Two electrons in a plane and a fixed charge of −0.5 in a trap, antisymmetric: a lower bound from the local energy, built term by term

Electrons 1 and 2 move in the xy plane around a fixed centre of charge −0.5. Their distances from it are a and b, and from each other u, and ∇ acts on the coordinates of both. A harmonic trap of frequency 0.4 pulls both towards the centre. E is the lowest level with orbital angular momentum 0 whose spatial wave function is antisymmetric in 1 and 2 and even under y → −y. In atomic units
  H = −∇²/2 + V, with V = 1/(2a) + 1/(2b) + 1/u + 2a²/25 + 2b²/25.
A large variational calculation gives E ≈ 2.731553 (computed). The task is to prove a lower bound without a basis set.

Use Hylleraas's coordinates s = a + b, t = a − b and u. Let p = ab, and let c = (a² + b² − u²)/(2ab) be the cosine of the angle at the centre. So V = 1/u + s/(2p) + s²/25 + t²/25, and the configurations are |t| ≤ u ≤ s. The lowest state is unique and has no nodes beyond those that its symmetry forces, so it is χ times a function of s, t and u that is even in t, where χ = st. As ∇²χ = 0, ∇²(χf) = χΔf, where Δf = ∇²f + 2∇χ·∇f/χ. Then
  |∇s|² = 2, |∇t|² = 2, |∇u|² = 2, ∇s·∇t = 0, ∇s·∇u = s(1 − c)/u, ∇t·∇u = t(1 + c)/u, Δs = 4/s + s/p, Δt = 4/t − t/p, Δu = 6/u.

The local energy of φ = χ exp(−S) is
  W = Hφ/φ = V + ΔS/2 − |∇S|²/2.
For any state ψ of this form, integration by parts gives ⟨ψ|H − W|ψ⟩ = ∫|∇ψ − ψ∇φ/φ|²/2 ≥ 0, so E ≥ inf W (Barta's inequality). Here S must be finite inside the region. It may have cusps, but no kink across a surface, which would add a delta function to W. W is concave in the coefficients of S, so optimizing them is a convex problem with one constraint for each configuration, and only a few constraints are active. Adding a multiple of f to S changes W at the rate Δf/2 − ∇S·∇f. It can raise the best bound by at most its coefficient times the sum of these rates, weighted by the active constraints' Lagrange multipliers. Limits are for ε → 0⁺. Where W diverges, the constraint is that its leading coefficient is not negative, and the rates are those of that coefficient. The rates use the printed coefficients. Multipliers and optimized values are only computed. The multipliers add up to 1, apart from those where W diverges, and negligible ones are left out. “Proved” means that W ≥ the bound, with its denominators cleared, was verified rigorously for all configurations by Bernstein subdivision. Proved bounds are rounded down, and the gaps and their percentages come from the bounds and E as printed.

Start with S = αs + βu + γ(a² + b²), for which
  W = 2α/s + (3β + 1)/u + 4γ − β² + 2γa/s + 2γa/t + 2γb/s − 2γb/t + (α + 1)s/(2p) + s²/25 + t²/25 − (α + γa + γb)² − (γa − γb)² − βs(1 − c)(α + γa + γb)/u − βt(1 + c)(γa − γb)/u.
With γ = 0.2, β = −0.14 and α = −0.2, E ≥ 2.46 is proved, which leaves a gap of 0.27 to the computed E.
At the optimum, the active constraints are:
  (1) s = 4, t = 0, u = 3.6 (128° apart as seen from the centre): multiplier 1
  (2) s = 1/ε, t = 0, u = 1/ε (both far away, in line on opposite sides of the centre): ε²W → 1/25 − γ², multiplier 10

Each new term comes from a scan of simple ones, with constants sized from the variational wave function. Every candidate in turn is added, with all the coefficients roughly optimized, and one is picked by how much of the gap it closes, with a penalty for a long Δf. The other candidates shown are sampled afterwards, favouring those that gain, but leaving out any that beat it or nearly tie. Pairs of the candidates shown are tried too, though some may be skipped. A pair is kept only if it looks clearly better than those tried that include the term picked and have no tiny coefficient. The search also tries dropping a term that it added earlier, or changing any constant in it. These tries are reported only when they are adopted.

Round 1. About 100 candidates are tried for a term δf, including these:
  f = ln(30 + s² + t²), Δf = 24(40 + s² + t²)/(30 + s² + t²)².
  f = u²/(10 + u), Δf = 16/(10 + u) − 14u/(10 + u)² + 4u²/(10 + u)³.
  f = u²/(5 + u), Δf = 16/(5 + u) − 14u/(5 + u)² + 4u²/(5 + u)³.
  f = t²/s, Δf = 12/s − 3t²/(sp).
With all the coefficients optimized again:
  f | rates at (1), (2) | weighted sum | best δ | bound
  ln(30 + s² + t²) | 0.15, 0 | 0.15 | 1.5 | 2.635
  u²/(10 + u) | 0.095, 0 | 0.095 | 0.41 | 2.500
  u²/(5 + u) | 0.10, 0 | 0.1 | 0.27 | 2.495
  t²/s | 1.5, 0 | 1.5 | 0.13 | 2.641
Keep t²/s, so that S = αs + βu + γ(a² + b²) + δt²/s.
With δ = 0.13, γ = 0.2, β = −0.2 and α = −0.21, E ≥ 2.638 is proved, which leaves a gap of 0.094.
At the optimum, the active constraints are:
  (1) s = 4.49, t = 2.59, u = 4.49 (in line on opposite sides of the centre): multiplier 0.68
  (2) s = 4.7, t = 0.8, u = 2.8 (71° apart as seen from the centre): multiplier 0.32
  (3) s = 1/ε, t = 0, u = 1/ε (both far away, in line on opposite sides of the centre): ε²W → 1/25 − γ², multiplier 2.2
Constraint (1) lies on s = u, where
  W = γ(t + u)/t − γ(u − t)/t + (2α + 3β + 6δ + 1)/u + γ(t + u)/u + γ(u − t)/u + 4γ + t²/25 + u²/25 − 6δt²/(u(u² − t²)) + 2(α + 1)u/(u² − t²) − (α + β + 0.5γ(t + u) + 0.5γ(u − t) − δt²/u²)² − (0.5γ(t + u) − 0.5γ(u − t) + 2δt/u)².

Round 2. About 90 candidates are tried for a term ηf, including these:
  f = t²/u, Δf = −2t²(3 + 2c)/u³ + 12/u − 2t²/(up).
  f = ln(30 + s + u), Δf = 4/(s(30 + s + u)) + 6/(u(30 + s + u)) + s/(p(30 + s + u)) − 4/(30 + s + u)² − 2s(1 − c)/(u(30 + s + u)²).
  f = ln(1 + a) + ln(1 + b), Δf = 1/(a(1 + a)) + 2/(s(1 + a)) + 2/(t(1 + a)) − 1/(1 + a)² + 1/(b(1 + b)) + 2/(s(1 + b)) − 2/(t(1 + b)) − 1/(1 + b)².
  f = ln(5 + u²), Δf = 16/(5 + u²) − 8u²/(5 + u²)².
  f = u³/(20 + s)³, Δf = 30u/(20 + s)³ − 18su(1 − c)/(20 + s)⁴ − 12u³/(s(20 + s)⁴) − 3su³/(p(20 + s)⁴) + 24u³/(20 + s)⁵.
The rates are left out, because not all their weighted sums are reliable.
With all the coefficients optimized again:
  f | best η | bound
  t²/u | 0.019 | 2.643
  ln(30 + s + u) | −23 | 2.677
  ln(1 + a) + ln(1 + b) | −0.68 | 2.674
  ln(5 + u²) | −0.47 | 2.647
  u³/(20 + s)³ | 17 | 2.644
Keep ln(30 + s + u), so that S = αs + βu + γ(a² + b²) + δt²/s + η ln(30 + s + u).
With η = −23, δ = 0.166, γ = 0.18, β = 0.437 and α = 0.46, E ≥ 2.674 is proved, which leaves a gap of 0.058.
At the optimum, the active constraints are:
  (1) s = 4.7, t = 2.65, u = 4.7 (in line on opposite sides of the centre): multiplier 0.75
  (2) s = 3.8, t = 0, u = 2.1 (67° apart as seen from the centre): multiplier 0.23
  (3) s = 13, t = 0, u = 13 (in line on opposite sides of the centre): multiplier 0.02
  (4) s = ε + ε², t = 0, u = ε² (both at the centre, in the same direction from the centre): ε²W → 3β + η/10 + 1, multiplier 0.024

Round 3. About 90 candidates are tried for a term ζf, including these:
  f = 1/(3 + s + u), Δf = −4/(s(3 + s + u)²) − 6/(u(3 + s + u)²) − s/(p(3 + s + u)²) + 8/(3 + s + u)³ + 4s(1 − c)/(u(3 + s + u)³).
  f = ln(100 + s²), Δf = 12/(100 + s²) + 2s²/(p(100 + s²)) − 8s²/(100 + s²)².
  f = u²/(5 + s)², Δf = 16/(5 + s)² − 8s(1 − c)/(5 + s)³ − 8u²/(s(5 + s)³) − 2su²/(p(5 + s)³) + 12u²/(5 + s)⁴.
  f = ln(5 + s), Δf = 4/(s(5 + s)) + s/(p(5 + s)) − 2/(5 + s)².
  f = t⁴/(2 + s)⁴, Δf = 40t²/(2 + s)⁴ − 4t⁴/(p(2 + s)⁴) − 16t⁴/(s(2 + s)⁵) − 4st⁴/(p(2 + s)⁵) + 40t⁴/(2 + s)⁶.
With all the coefficients optimized again:
  f | rates at (1), (2), (3), (4) | weighted sum | best ζ | bound
  1/(3 + s + u) | 0.0068, −0.011, 0.011, −0.33 | −0.0051 | −0.27 | 2.677
  ln(100 + s²) | 0.011, 0.031, −0.44, 0 | 0.0066 | 2.7 | 2.694
  u²/(5 + s)² | −0.046, 0.083, −0.11, 0 | −0.018 | −0.41 | 2.682
  ln(5 + s) | −0.010, 0.018, −0.25, 0 | −0.0084 | −2.5 | 2.689
  t⁴/(2 + s)⁴ | 0.018, 0, 0, 0 | 0.014 | 0.46 | 2.681
Keep ln(100 + s²), so that S = αs + βu + γ(a² + b²) + δt²/s + η ln(30 + s + u) + ζ ln(100 + s²).
With ζ = 2.7, η = −19, δ = 0.18, γ = 0.176, β = 0.32 and α = 0.179, E ≥ 2.692 is proved, which leaves a gap of 0.040.
At the optimum, the active constraints are:
  (1) s = 3.64, t = 2.18, u = 3.64 (in line on opposite sides of the centre): multiplier 0.45
  (2) s = 4.92, t = 0, u = 2.56 (63° apart as seen from the centre): multiplier 0.27
  (3) s = 5.9, t = 3.1, u = 5.9 (in line on opposite sides of the centre): multiplier 0.22
  (4) s = 8, t = 0, u = 8 (in line on opposite sides of the centre): multiplier 0.06
  (5) s = ε + ε², t = ε, u = ε (both at the centre, in line on the same side of the centre): ε²W → α − 3δ + η/30 + 1, multiplier 0.0043

Round 4. About 80 candidates are tried for a term κf, including these:
  f = u³/(20 + s)², Δf = 30u/(20 + s)² − 12su(1 − c)/(20 + s)³ − 8u³/(s(20 + s)³) − 2su³/(p(20 + s)³) + 12u³/(20 + s)⁴.
  f = t²/(3 + s + u), Δf = 12/(3 + s + u) − 2t²/(p(3 + s + u)) − 4t²/(s(3 + s + u)²) − 2t²(5 + 2c)/(u(3 + s + u)²) − st²/(p(3 + s + u)²) + 4st²(1 − c)/(u(3 + s + u)³) + 8t²/(3 + s + u)³.
  f = t²/u.
  f = t²/(20 + s)³, Δf = 12/(20 + s)³ − 2t²/(p(20 + s)³) − 12t²/(s(20 + s)⁴) − 3st²/(p(20 + s)⁴) + 24t²/(20 + s)⁵.
With all the coefficients optimized again:
  f | rates at (1), (2), (3), (4), (5) | weighted sum | best κ | bound
  u³/(20 + s)² | 0.047, 0.048, −0.12, −0.43, 0 | −0.018 | −0.16 | 2.6959
  t²/(3 + s + u) | −0.17, 0.57, −0.20, 0.32, 0 | 0.053 | 0.10 | 2.6976
  t²/u | −0.34, 2.3, −0.38, 0.75, −2 | 0.42 | 0.022 | 2.6982
  t²/(20 + s)³ | −0.00015, 0.00039, −0.00020, 0.00027, 0 | 0.00001 | no gain (meaning under about 1% of what is left to gain)
Keep t²/u, so that S = αs + βu + γ(a² + b²) + δt²/s + η ln(30 + s + u) + ζ ln(100 + s²) + κt²/u.
With κ = 0.02, ζ = 2.6, η = −20, δ = 0.17, γ = 0.175, β = 0.33 and α = 0.228, E ≥ 2.697 is proved, which leaves a gap of 0.035.
At the optimum, the active constraints are:
  (1) s = 4.98, t = 2.17, u = 3.38 (71° apart as seen from the centre): multiplier 0.52
  (2) s = 3.54, t = 2.16, u = 3.54 (in line on opposite sides of the centre): multiplier 0.39
  (3) s = 8, t = 0, u = 8 (in line on opposite sides of the centre): multiplier 0.09

Round 5. About 80 candidates are tried for a term νf, including these:
  f = ln(10 + s² + t²), Δf = 8(40 + 3s² + 3t²)/(10 + s² + t²)².
  f = u²/(100 + s²), Δf = 16/(100 + s²) − 8s²(1 − c)/(100 + s²)² − 12u²/(100 + s²)² − 2s²u²/(p(100 + s²)²) + 16s²u²/(100 + s²)³.
  f = ln(5 + t²), Δf = 12/(5 + t²) − 2t²/(p(5 + t²)) − 8t²/(5 + t²)².
  f = su²/(10 + s² + t²).
  f = u³/(5 + s)², Δf = 30u/(5 + s)² − 12su(1 − c)/(5 + s)³ − 8u³/(s(5 + s)³) − 2su³/(p(5 + s)³) + 12u³/(5 + s)⁴.
  f = t⁴/(2 + s)⁴.
With all the coefficients optimized again:
  f | rates at (1), (2), (3) | weighted sum | best ν | bound
  ln(10 + s² + t²) | −0.104, 0.202, −0.411 | −0.012 | −0.60 | 2.705
  u²/(100 + s²) | 0.018, 0.030, −0.15 | 0.0076 | 0.36 | 2.700
  ln(5 + t²) | −0.097, −0.37, 1.2 | −0.087 | −0.033 | 2.700
  su²/(10 + s² + t²) | 0.18, 0.81, −3.2 | 0.12 | 0.064 | 2.703
  u³/(5 + s)² | 0.22, 0.19, −1.6 | 0.045 | 0.020 | 2.699
  t⁴/(2 + s)⁴ | 0.026, 0.020, 0 | 0.021 | 0.66 | 2.711
Keep t⁴/(2 + s)⁴, so that S = αs + βu + γ(a² + b²) + δt²/s + η ln(30 + s + u) + ζ ln(100 + s²) + κt²/u + νt⁴/(2 + s)⁴.
With ν = 0.7, κ = 0.04, ζ = 3, η = −18, δ = 0.133, γ = 0.1753, β = 0.288 and α = 0.13, E ≥ 2.71 is proved, which leaves a gap of 0.022.

So far, S = 0.13s + 0.288u + 0.1753(a² + b²) + 0.133t²/s − 18 ln(30 + s + u) + 3 ln(100 + s²) + 0.04t²/u + 0.7t⁴/(2 + s)⁴
gives E ≥ 2.71. The gap is 7.9% of the first one. Optimized, all the terms give 2.711, and leaving out one that was added earlier would give:
  without t²/s: 2.653
  without ln(30 + s + u): 2.688
  without ln(100 + s²): 2.697
  without t²/u: 2.698

The search went further. Those steps are left out, as each gained little or was not proved, but they did lead to a better bound. The best one proved is E ≥ 2.7128, which leaves a gap of 0.019, and comes from
  S = 0.1545s + 0.305u + 0.173(a² + b²) + 0.25t²/s − 19 ln(30 + s + u) + 3.2 ln(100 + s²) + 0.8t⁴/(2 + s)⁴ − 0.07t²u/s².